Two-electron density-matrix bounds for ArF⁺, (10e, 10o)

The bond length is set to 1.65 Å. H is the Coulomb Hamiltonian of 10 electrons in the 10 natural orbitals of a ¹A₁ CASSCF/cc-pVDZ solution, with 8 inner orbitals (6 a₁, 1 b₁, 1 b₂) kept full. This finite model is defined by its integrals in double precision, and its lower bounds say nothing about the continuum.

Orbitals (C2v labels; main atomic weights; outer means beyond the valence shells):
1 (b₁), 2 (b₂): Ar 3pπ
3 (b₁), 4 (b₂): F 2pπ
5 (a₁): σ; Ar 3p 49%, F 2p 48%
6 (a₁): σ*; F 2p 48%, Ar 3p 44%
7 (b₁), 8 (b₂): outer F pπ
9 (a₁), 10 (a₂): outer F dδ

The determinant Φ with occupations |2222200000⟩ lies at −625.6028 hartree. E is H's lowest singlet eigenvalue, in millihartree (mEh) from there, and −E will be called the correlation energy. How closely does each positivity condition bound E, and what does it forbid?

Energy bounds are rounded outwards (lower ones down, upper ones up). The gaps and percentages that follow come from the printed numbers, and are rounded down where marked ≥.

⟨H⟩ is linear in the one- and two-electron density matrices (the moments), so its minimum under conditions that every state obeys is a lower bound, here certified in interval arithmetic. The minimizing moments are called the optimum. With annihilators a, occupations n = a†a and their total N, ⟨B†B⟩ ≥ 0 for any linear combination B of monomials aa (D), a†a† (Q) or a†a (G). For aaa (T1) or a†aa (T2), the three-electron terms cancel in ⟨B†B + BB†⟩ ≥ 0. The moments are spin-invariant, and obey the sum rules ⟨X(N − 10)⟩ = ⟨XS_z⟩ = 0 for X = 1 or a†a. So the 10 electrons form 15 singlet and 30 triplet pairs, as do the 10 holes. The 722 distinct moments fill blocks of these sizes.
operators | A₁ | A₂ | B₁ | B₂
D, Q, spin 0 | 19 | 12 | 12 | 12
D, Q, spin 1 | 9 | 12 | 12 | 12
G, spin 0 | 28 | 24 | 24 | 24
G, spin 1 | 28 | 24 | 24 | 24
T1, spin 1/2 | 83 | 81 | 83 | 83
T1, spin 3/2 | 28 | 36 | 28 | 28
T2, spin 1/2 | 252 | 244 | 252 | 252
T2, spin 3/2 | 111 | 117 | 111 | 111

H couples Φ by V = 235 mEh to a function with occupations |2222020000⟩ that lies Δ = 980 above it, so those two alone reach about Δ/2 − √(V² + Δ²/4) = −53. Full CI (4,956 ¹A₁ functions) gives a state Ψ with the leading weights |2222200000⟩ 0.942, |2222020000⟩ 0.036, |2212111000⟩ 0.0043, |2221110100⟩ 0.0043, |2211201100⟩ 0.0034, |2202202000⟩ 0.0019 and occupations 1.999, 1.999, 1.983, 1.983, 1.917, 0.089, 0.013, 0.013, 0.002, 0.002. Ψ proves E ≤ −130.303 and is numerically exact, so a lower bound's gap to that is its own slack. Among cheaper upper bounds, CISD (99 functions) gives −124.5, CISDT (525 functions) gives −125.5 and CISDTQ (1,702 functions) gives −130.250.

In the ladder, Pauli caps each spin orbital at one electron. An eigenvalue is the least value of a condition's mean square over B with coefficients of norm 1, and the last column has those below −10⁻⁵ of the next two conditions, at each optimum.
conditions | E ≥ | gap | gap over −E | seconds | eigenvalues
D | −9560 | 9429.697 | 7237% | 0.7 | Q −1.5, G −10
D+Pauli | −9085 | 8954.697 | 6872% | 0.5 | Q −1.0, G −7.1
DQ | −668 | 537.697 | 413% | 0.8 | G −0.81, T1 −0.17
DG | −156.9 | 26.597 | 20% | 1.1 | Q −0.10, T1 −0.10
DQG | −138.35 | 8.047 | 6.2% | 1.3 | T1 −0.0028, T2 −0.0045
DQG+T1 | −135.77 | 5.467 | 4.2% | 2.5 | T2 −0.0025
DQG+T2 | −130.532 | 0.229 | 0.18% | 14 | –
DQG+T1+T2 | −130.532 | 0.229 | 0.18% | 13 | –

D alone lets orbital 1 [Ar 3pπ] hold 2.48 electrons, and Pauli closes 5.0% of the D gap.

The D+Pauli optimum violates Q, for example on orbital 1 [Ar 3pπ]. For B = a†₁↑a†₁↓, B†B = (1−n₁↑)(1−n₁↓) = 1 − n₁↑ − n₁↓ + n₁↑n₁↓ has the rounded mean 0.000 in Ψ, but −0.947 in that optimum. In all, Q closes 94% of the D+Pauli gap. Imposing this inequality alone gives E ≥ −8812, or 3.2% of the gain from Q.

The DQ optimum violates G, for example on orbitals 3 [F 2pπ], 5 [σ], 6 [σ*] and 7 [outer F pπ]. Take B₁ = a†₆↑a₅↑, B₂ = a†₅↓a₆↓ and B₃ = a†₃↑a₇↑.
rounded mean of | Ψ | DQ
B₁†B₁ = n₅↑(1−n₆↑) = n₅↑ − n₅↑n₆↑ | 0.955 | 0.912
B₂†B₂ = (1−n₅↓)n₆↓ = n₆↓ − n₅↓n₆↓ | 0.041 | 0.070
B₃†B₃ = (1−n₃↑)n₇↑ = n₇↑ − n₃↑n₇↑ | 0.006 | 0.070
B₁†B₂ = a†₅↑a₆↑a†₅↓a₆↓ = a†₅↑a†₅↓a₆↓a₆↑ | −0.187 | −0.279
B₁†B₃ = a†₅↑a₆↑a†₃↑a₇↑ = −a†₃↑a†₅↑a₇↑a₆↑ | −0.029 | −0.256
B₂†B₃ = a†₆↓a₅↓a†₃↑a₇↑ = −a†₃↑a†₆↓a₇↑a₅↓ | 0.009 | 0.000
For B = B₁ + 2B₂ + 2B₃, the last column gives ⟨B†B⟩ = 0.912 + 4×0.070 + 4×0.070 − 4×0.279 − 4×0.256 + 8×0.000 = −0.668, against 0.351 in Ψ. In all, G closes 99% of the DQ gap. Imposing this 3×3 block alone gives E ≥ −635, or 6.2% of the gain from G. All of G on these 4 orbitals gives E ≥ −529, or 26% of that gain.

The DG optimum violates Q, for example on orbitals 5 [σ] and 6 [σ*]. For B = a†₅↑a†₆↑, B†B = (1−n₅↑)(1−n₆↑) = 1 − n₅↑ − n₆↑ + n₅↑n₆↑ has the rounded mean 0.000 in Ψ, but −0.025 in that optimum. In all, Q closes 70% of the DG gap. Imposing this inequality alone gives E ≥ −148.07, or 48% of the gain from Q. All of Q on these 2 orbitals gives E ≥ −147.23, or 52% of that gain.

The DQG optimum violates T1, for example on orbitals 3, 4 [F 2pπ], 7, 8 [outer F pπ] and 10 [outer F dδ]. Take B₁ = a₁₀↑a₈↑a₇↑ and B₂ = a₁₀↑a₄↑a₃↑ (braces are anticommutators).
rounded mean of | Ψ | DQG
{B₁†, B₁} = n₇↑n₈↑n₁₀↑ + (1−n₇↑)(1−n₈↑)(1−n₁₀↑) = 1 − n₇↑ − n₈↑ − n₁₀↑ + n₇↑n₈↑ + n₇↑n₁₀↑ + n₈↑n₁₀↑ | 0.9869 | 0.9869
{B₂†, B₂} = n₃↑n₄↑n₁₀↑ + (1−n₃↑)(1−n₄↑)(1−n₁₀↑) | 0.0008 | 0.0000
{B₁†, B₂} = [n₁₀↑ + (1−n₁₀↑)]a†₇↑a†₈↑a₄↑a₃↑ = a†₇↑a†₈↑a₄↑a₃↑ | 0.0268 | 0.0261
In the last column B₂ has a mean square of about zero, which by Cauchy–Schwarz leaves no room for such a cross term. For B = B₁ − 24B₂, ⟨B†B + BB†⟩ = 0.9869 + 576×0.0000 − 48×0.0261 = −0.2659, against 0.1613 in Ψ. In all, T1 closes 32% of the DQG gap. Imposing this 2×2 block alone gives E ≥ −138.18, or 6.6% of the gain from T1. All of T1 on these 5 orbitals gives E ≥ −138.15, or 7.8% of that gain.

The DQG optimum violates T2, for example on orbitals 3 [F 2pπ], 5 [σ], 6 [σ*] and 7 [outer F pπ]. Take B₁ = a†₅↓a₇↑a₆↑, B₂ = a†₆↓a₇↑a₅↑ and B₃ = a†₅↓a₅↑a₃↑.
rounded mean of | Ψ | DQG
{B₁†, B₁} = (1−n₅↓)n₆↑n₇↑ + n₅↓(1−n₆↑)(1−n₇↑) = n₅↓ − n₅↓n₆↑ − n₅↓n₇↑ + n₆↑n₇↑ | 0.9477 | 0.9470
{B₂†, B₂} = n₅↑(1−n₆↓)n₇↑ + (1−n₅↑)n₆↓(1−n₇↑) | 0.0402 | 0.0395
{B₃†, B₃} = n₃↑n₅↑(1−n₅↓) + (1−n₃↑)(1−n₅↑)n₅↓ | 0.0040 | 0.0032
{B₁†, B₂} = −[n₇↑ + (1−n₇↑)]a†₆↑a†₆↓a₅↓a₅↑ = −a†₆↑a†₆↓a₅↓a₅↑ | 0.1865 | 0.1917
{B₁†, B₃} = [(1−n₅↓) + n₅↓]a†₆↑a†₇↑a₅↑a₃↑ = a†₆↑a†₇↑a₅↑a₃↑ | 0.0295 | 0.0285
{B₂†, B₃} = −[n₅↑ + (1−n₅↑)]a†₅↓a†₇↑a₆↓a₃↑ = −a†₅↓a†₇↑a₆↓a₃↑ | 0.0087 | 0.0088
For B = B₁ − 5B₂ + 4B₃, the last column gives ⟨B†B + BB†⟩ = 0.9470 + 25×0.0395 + 16×0.0032 − 10×0.1917 + 8×0.0285 − 40×0.0088 = −0.0553, against 0.0397 in Ψ. In all, T2 closes 97% of the DQG gap. Imposing this 3×3 block alone gives E ≥ −138.24, or 1.4% of the gain from T2. All of T2 on these 4 orbitals gives E ≥ −137.86, or 6.3% of that gain.

The DQG+T1 optimum violates T2, for example on orbitals 4 [F 2pπ] and 9, 10 [outer F dδ]. Take B₁ = a†₁₀↓a₉↑a₄↑ and B₂ = a†₉↓a₁₀↑a₄↑.
rounded mean of | Ψ | DQG+T1
{B₁†, B₁} = n₄↑n₉↑(1−n₁₀↓) + (1−n₄↑)(1−n₉↑)n₁₀↓ = n₁₀↓ + n₄↑n₉↑ − n₄↑n₁₀↓ − n₉↑n₁₀↓ | 0.00056 | 0.00062
{B₂†, B₂} = n₄↑(1−n₉↓)n₁₀↑ + (1−n₄↑)n₉↓(1−n₁₀↑) | 0.00056 | 0.00062
{B₁†, B₂} = −[n₄↑ + (1−n₄↑)]a†₉↑a†₉↓a₁₀↓a₁₀↑ = −a†₉↑a†₉↓a₁₀↓a₁₀↑ | −0.00052 | −0.00087
In the last column the cross term's size exceeds the Cauchy–Schwarz limit √(0.00062×0.00062) = 0.00062. For B = B₁ + B₂, ⟨B†B + BB†⟩ = 0.00062 + 0.00062 − 2×0.00087 = −0.00050, against 0.00008 in Ψ. In all, T2 closes 96% of the DQG+T1 gap. Imposing this 2×2 block alone gives E ≥ −135.65, or 2.3% of the gain from T2. All of T2 on these 3 orbitals gives E ≥ −135.35, or 8.0% of that gain.

The optima's moments, here and above, are uncertified. In this selection, n with no arrow counts both spins, and S is an orbital's spin.
rounded mean of | Ψ | DQG+T1+T2 | DQG+T1 | DQG | DQ
n₁, n₂ | 1.999 | 1.999 | 1.998 | 1.998 | 1.987
n₃, n₄ | 1.983 | 1.982 | 1.979 | 1.981 | 1.843
n₅ | 1.917 | 1.917 | 1.916 | 1.913 | 1.860
n₆ | 0.089 | 0.089 | 0.098 | 0.096 | 0.176
n₇, n₈ | 0.013 | 0.013 | 0.013 | 0.014 | 0.141
n₉, n₁₀ | 0.002 | 0.002 | 0.002 | 0.002 | 0.010
a†₆↑a†₆↓a₅↓a₅↑ | −0.187 | −0.186 | −0.189 | −0.192 | −0.279
a†₇↑a†₇↓a₃↓a₃↑ | −0.045 | −0.046 | −0.049 | −0.049 | −0.249
a†₆↑a†₆↓a₃↓a₃↑ | −0.035 | −0.035 | −0.035 | −0.035 | −0.042
S₅·S₆ | −0.006 | −0.006 | −0.006 | −0.006 | −0.004
S₃·S₇ | −0.006 | −0.006 | −0.006 | −0.006 | −0.003

So −130.532 ≤ E ≤ −130.303. CISD provably holds at least 124.5/138.35 ≥ 89.9% of the correlation energy by DQG, and 124.5/130.532 ≥ 95.3% by DQG+T1+T2.